A wire network of seven cells at flux 1/6 per square

· 1 1 · ·
· 1 2 2 ·
3 3 2 4 5
6 3 7 7 ·

Equal digits mark the unit squares of one cell, and thin wires follow the cells' outlines. With f = 1/6 flux quanta per square, bound the lowest eigenvalue λ of (−i d/ds − a)², where a is the vector potential along a wire and junctions are Kirchhoff. In a superconductor, λ sets the Little–Parks shift of Tc.

Bounds are rounded outwards (lower ones down, upper ones up). Percentages come from the printed bounds.

From the picture's lower left corner, the junctions are at A(3, 3), B(1, 2), C(2, 2), D(4, 2), E(0, 1), F(2, 1), G(3, 1), H(4, 1), I(1, 0), J(2, 0). A ring of length P whose flux is δ from an integer costs at least (2πδ/P)². Share out each wire's kinetic energy among rings:

cells enclosed | wires | P | flux | level | share | share×level ≥
1 | AB AC BC | 8 | 1/2 | π²/64 | 2/5 | 0.0616
2 | AC AD CF DG FG | 8 | 1/2 | π²/64 | 2/5 | 0.0616
3 | BC BE CF EI FJ IJ | 8 | 1/2 | π²/64 | 1/5 | 0.0308
5 | DH DH′ | 4 | 1/6 | π²/144 | 2/5 | 0.0274
6 | EI EI′ | 4 | 1/6 | π²/144 | 3/5 | 0.0411
7 | FG FJ GH HJ | 6 | 1/3 | π²/81 | 1/5 | 0.0243
3, 6 | BC BE CF EI′ FJ IJ | 8 | 2/3 | π²/144 | 3/10 | 0.0205
4, 5 | DG DH′ GH | 6 | 1/3 | π²/81 | 3/10 | 0.0365
4, 7 | DG DH FG FJ HJ | 8 | 1/2 | π²/64 | 1/5 | 0.0308
1, 2, 3 | AB AD BE DG EI FG FJ IJ | 16 | 3/2 | π²/256 | 1/10 | 0.0038
1, 3, 6, 7 | AB AC BE CF EI′ FG GH HJ IJ | 18 | 3/2 | π²/324 | 1/10 | 0.0030
2, 3, 4, 7 | AC AD BC BE DH EI HJ IJ | 14 | 3/2 | π²/196 | 1/10 | 0.0050

No wire's shares may exceed 1 in all, and each wire collects share×level from every ring through it. The phase θ is for later.

wire | cells beside it | ℓ | θ = 2πf∫x dy | share used | cost per probability
AB | 1 | 5 | π/3 | 3/5 | 0.0616 + 0.0038 + 0.0030 = 0.0684
AC | 1, 2 | 2 | −2π/3 | 1 | 0.0616 + 0.0616 + 0.0030 + 0.0050 = 0.1312
AD | 2 | 2 | −4π/3 | 3/5 | 0.0616 + 0.0038 + 0.0050 = 0.0704
BC | 1, 3 | 1 | 0 | 1 | 0.0616 + 0.0308 + 0.0205 + 0.0050 = 0.1179
BE | 3 | 2 | 0 | 4/5 | 0.0308 + 0.0205 + 0.0038 + 0.0030 + 0.0050 = 0.0631
CF | 2, 3 | 1 | −2π/3 | 1 | 0.0616 + 0.0308 + 0.0205 + 0.0030 = 0.1159
DG | 2, 4 | 2 | −π | 1 | 0.0616 + 0.0365 + 0.0308 + 0.0038 = 0.1327
DH | 4, 5 | 1 | −4π/3 | 7/10 | 0.0274 + 0.0308 + 0.0050 = 0.0632
DH′ | 5 | 3 | −5π/3 | 7/10 | 0.0274 + 0.0365 = 0.0639
EI | 3, 6 | 2 | −π/3 | 1 | 0.0308 + 0.0411 + 0.0038 + 0.0050 = 0.0807
EI′ | 6 | 2 | 0 | 1 | 0.0411 + 0.0205 + 0.0030 = 0.0646
FG | 2, 7 | 1 | 0 | 1 | 0.0616 + 0.0243 + 0.0308 + 0.0038 + 0.0030 = 0.1235
FJ | 3, 7 | 1 | −2π/3 | 1 | 0.0308 + 0.0243 + 0.0205 + 0.0308 + 0.0038 = 0.1102
GH | 4, 7 | 1 | 0 | 3/5 | 0.0243 + 0.0365 + 0.0030 = 0.0638
HJ | 7 | 3 | −4π/3 | 3/5 | 0.0243 + 0.0308 + 0.0030 + 0.0050 = 0.0631
IJ | 3 | 1 | 0 | 4/5 | 0.0308 + 0.0205 + 0.0038 + 0.0030 + 0.0050 = 0.0631

The cheapest wire bounds the whole, so λ ≥ 0.0631, set by BE, HJ and IJ. From above, London's trial state has constant modulus. If its phase winds (0, 1, 1, 0, 0, 0, 0) times around the cells, its loop currents 2πj obey Kirchhoff's equations, with lengths as resistances and winding − flux as the source:

8j₁ − 2j₂ − j₃ = −1/2
−2j₁ + 8j₂ − j₃ − 2j₄ − j₇ = 1 − 1/2
−j₁ − j₂ + 8j₃ − 2j₆ − j₇ = 1 − 1/2
−2j₂ + 4j₄ − j₅ − j₇ = −1/6
−j₄ + 4j₅ = −1/6
−2j₃ + 4j₆ = −1/6
−j₂ − j₃ − j₄ + 6j₇ = −1/3

Thus j ≈ (−0.0461, 0.0396, 0.0517, −0.0473, −0.0535, −0.0158, −0.0482), and Σj×(right side) ≈ 0.1042. Times 4π², over the total length 30, this gives λ ≤ 0.1372. The windings (1, 1, 0, 0, 0, 0, 0) give the next-lowest value, 0.1952.

Solving on each wire gives an exact count. The levels below k² number Σ⌊kℓ/π⌋ plus the negative pivots of the Hermitian matrix with diagonal Σ cot kℓ and off-diagonals −Σexp(iθ)/sin kℓ.

Here every kℓ is below π, so only the pivots count.

k | pivots, A to J | count
0.3484 | 2.22, 3.31, 4.12, 4.38, 2.58, 5.93, 4.83, 1.22, 2.07, 0.0059 | 0
0.3485 | 2.22, 3.31, 4.12, 4.38, 2.58, 5.93, 4.83, 1.21, 2.07, −0.0024 | 1

The count gives 0.121382 ≤ λ ≤ 0.121453. The rings reach 52% of that upper bound, and London's exceeds it by 13%.

The three methods at this and other fields:

flux f | rings' bound, best shares | λ | London's bound | windings
1/12 | 0.0328 | 0.0775 to 0.0776 | 0.111 | (0, 1, 0, 0, 0, 0, 0)
1/6 | 0.0660 | 0.121382 to 0.121453 | 0.138 | (0, 1, 1, 0, 0, 0, 0)
1/4 | 0.0524 | 0.0998 to 0.0999 | 0.158 | (1, 1, 1, 0, 0, 0, 1)
1/3 | 0.0244 | 0.0781 to 0.0782 | 0.158 | (1, 1, 1, 0, 0, 0, 1)
5/12 | 0.0492 | 0.120 to 0.121 | 0.265 | (1, 1, 1, 1, 0, 0, 1)
1/2 | 0.0906 | 0.172 to 0.173 | 0.272 | (2, 1, 1, 1, 0, 1, 1)